Temple's inequality for the quantum dimer model on a strip of six triangles

The bonds ⟨ij⟩ are 1–2, 1–3, 2–3, 2–4, 3–4, 3–5, 4–5, 4–6, 5–6, 5–7, 6–7, 6–8, 7–8. The states are the coverings of all sites by disjoint bonds. Each way of re-pairing two dimers has amplitude −t, and adds v to the energy of the covering that allows it. Enclose the lowest eigenvalue E₀ for
  (a) t = 1; v = −1
  (b) t = 1; v = 2
  (c) t = 2; v = 3

Bounds on energies and overlaps are rounded outwards (lower ones down, upper ones up). Percentages come from the rounded numbers as printed.

(a) No off-diagonal element is positive, so by Perron–Frobenius some ground state is nonnegative and has every symmetry. Up to the site permutation (1 8)(2 7)(3 6)(4 5), the amplitudes (with their weights) are ψ₁ on [1–2 3–4 5–6 7–8] (1), ψ₂ on [1–2 3–4 5–7 6–8] (2), ψ₃ on [1–2 3–5 4–6 7–8] (1), ψ₄ on [1–3 2–4 5–7 6–8] (1). The weight w counts the configurations that share an amplitude. H is symmetric for the squared norm Σ wψ², and ⟨H⟩ = Σ wψ(Hψ)/Σ wψ². On the amplitudes, H acts as
  (Hψ)₁ = −3ψ₁ − 2ψ₂ − ψ₃
  (Hψ)₂ = −ψ₁ − 2ψ₂ − ψ₄
  (Hψ)₃ = −ψ₁ − ψ₃
  (Hψ)₄ = −2ψ₂ − 2ψ₄

Delete row and column 2. What is left maps (2, 1, 1) to (−7, −3, −2), so none of its levels is below the smallest entry-by-entry ratio of the second vector to the first (Barta). By interlacing, the second level of these equations is at least β = −7/2. Then ⟨(H − E₀)(H − β)⟩ ≥ 0 gives E₀ ≥ ⟨H⟩ − σ²/(β − ⟨H⟩), for a state of variance σ² with ⟨H⟩ < β (Temple), while E₀ ≤ ⟨H⟩.

ψ = (4, 2, 1, 2) has Hψ = (−17, −10, −5, −8), and
  ⟨ψ|ψ⟩ = 16 + 8 + 1 + 4 = 29
  ⟨ψ|Hψ⟩ = −68 − 40 − 5 − 16 = −129
  ⟨Hψ|Hψ⟩ = 289 + 200 + 25 + 64 = 578
So ⟨H⟩ = −129/29 ≤ −4.4482 and σ² = 578/29 − (129/29)² ≈ 0.1439. In terms of the three sums, Temple's bound is (β⟨ψ|Hψ⟩ − ⟨Hψ|Hψ⟩)/(β⟨ψ|ψ⟩ − ⟨ψ|Hψ⟩), so E₀ ≥ [−(7/2)·(−129) − 578]/[−(7/2)·29 + 129] = −23/5 = −4.6.

ψ = (10, 6, 3, 5) has Hψ = (−45, −27, −13, −22), and
  ⟨ψ|ψ⟩ = 100 + 72 + 9 + 25 = 206
  ⟨ψ|Hψ⟩ = −450 − 324 − 39 − 110 = −923
  ⟨Hψ|Hψ⟩ = 2025 + 1458 + 169 + 484 = 4136
So ⟨H⟩ = −923/206 ≤ −4.4805 and σ² = 4136/206 − (923/206)² ≈ 0.0021. Then E₀ ≥ [−(7/2)·(−923) − 4136]/[−(7/2)·206 + 923] = −1811/404 ≥ −4.4827. This state's squared overlap with the ground state is at least (β − ⟨H⟩)/(β − E₀) (Eckart), and so by the lower bound at least 0.997.

Hence −4.4827 ≤ E₀ ≤ −4.4805, a gap of 0.15% of the trial energy's depth below the best unsymmetrized configuration (at −3). Numerically (uncertified) E₀ ≈ −4.48119, so the lower bound has 69% of the slack.

(b) Now
  (Hψ)₁ = 6ψ₁ − 2ψ₂ − ψ₃
  (Hψ)₂ = −ψ₁ + 4ψ₂ − ψ₄
  (Hψ)₃ = −ψ₁ + 2ψ₃
  (Hψ)₄ = −2ψ₂ + 4ψ₄

Delete row and column 3. What is left maps (1, 1, 1) to (4, 2, 2), so β = 2.

ψ = (1, 1, 3, 1) has Hψ = (1, 2, 5, 2), and
  ⟨ψ|ψ⟩ = 1 + 2 + 9 + 1 = 13
  ⟨ψ|Hψ⟩ = 1 + 4 + 15 + 2 = 22
  ⟨Hψ|Hψ⟩ = 1 + 8 + 25 + 4 = 38
So ⟨H⟩ = 22/13 ≤ 1.6924 and σ² = 38/13 − (22/13)² ≈ 0.0592. Then E₀ ≥ [2·22 − 38]/[2·13 − 22] = 3/2 = 1.5.

ψ = (3, 2, 9, 2) has Hψ = (5, 3, 15, 4), and
  ⟨ψ|ψ⟩ = 9 + 8 + 81 + 4 = 102
  ⟨ψ|Hψ⟩ = 15 + 12 + 135 + 8 = 170
  ⟨Hψ|Hψ⟩ = 25 + 18 + 225 + 16 = 284
So ⟨H⟩ = 170/102 = 5/3 ≤ 1.6667 and σ² = 284/102 − (170/102)² ≈ 0.0065. Then E₀ ≥ [2·170 − 284]/[2·102 − 170] = 28/17 ≥ 1.6470. This state's squared overlap with the ground state is at least 0.944.

Hence 1.6470 ≤ E₀ ≤ 1.6667, a gap of 5.9% of the trial energy's depth below the best unsymmetrized configuration (at 2). Numerically E₀ ≈ 1.6647, so the lower bound has 90% of the slack.

(c) Now
  (Hψ)₁ = 9ψ₁ − 4ψ₂ − 2ψ₃
  (Hψ)₂ = −2ψ₁ + 6ψ₂ − 2ψ₄
  (Hψ)₃ = −2ψ₁ + 3ψ₃
  (Hψ)₄ = −4ψ₂ + 6ψ₄

Delete row and column 1. What is left maps (2, 1, 3) to (6, 3, 10), so β = 3.

ψ = (1, 1, 2, 1) has Hψ = (1, 2, 4, 2), and
  ⟨ψ|ψ⟩ = 1 + 2 + 4 + 1 = 8
  ⟨ψ|Hψ⟩ = 1 + 4 + 8 + 2 = 15
  ⟨Hψ|Hψ⟩ = 1 + 8 + 16 + 4 = 29
So ⟨H⟩ = 15/8 = 1.875 and σ² = 29/8 − (15/8)² ≈ 0.1094. Then E₀ ≥ [3·15 − 29]/[3·8 − 15] = 16/9 ≥ 1.7777.

ψ = (9, 8, 16, 8) has Hψ = (17, 14, 30, 16), and
  ⟨ψ|ψ⟩ = 81 + 128 + 256 + 64 = 529
  ⟨ψ|Hψ⟩ = 153 + 224 + 480 + 128 = 985
  ⟨Hψ|Hψ⟩ = 289 + 392 + 900 + 256 = 1837
So ⟨H⟩ = 985/529 ≤ 1.8621 and σ² = 1837/529 − (985/529)² ≈ 0.0055. Then E₀ ≥ [3·985 − 1837]/[3·529 − 985] = 13/7 ≥ 1.8571. This state's squared overlap with the ground state is at least 0.995.

Hence 1.8571 ≤ E₀ ≤ 1.8621, a gap of 0.44% of the trial energy's depth below the best unsymmetrized configuration (at 3). Numerically E₀ ≈ 1.86115, so the lower bound has 81% of the slack.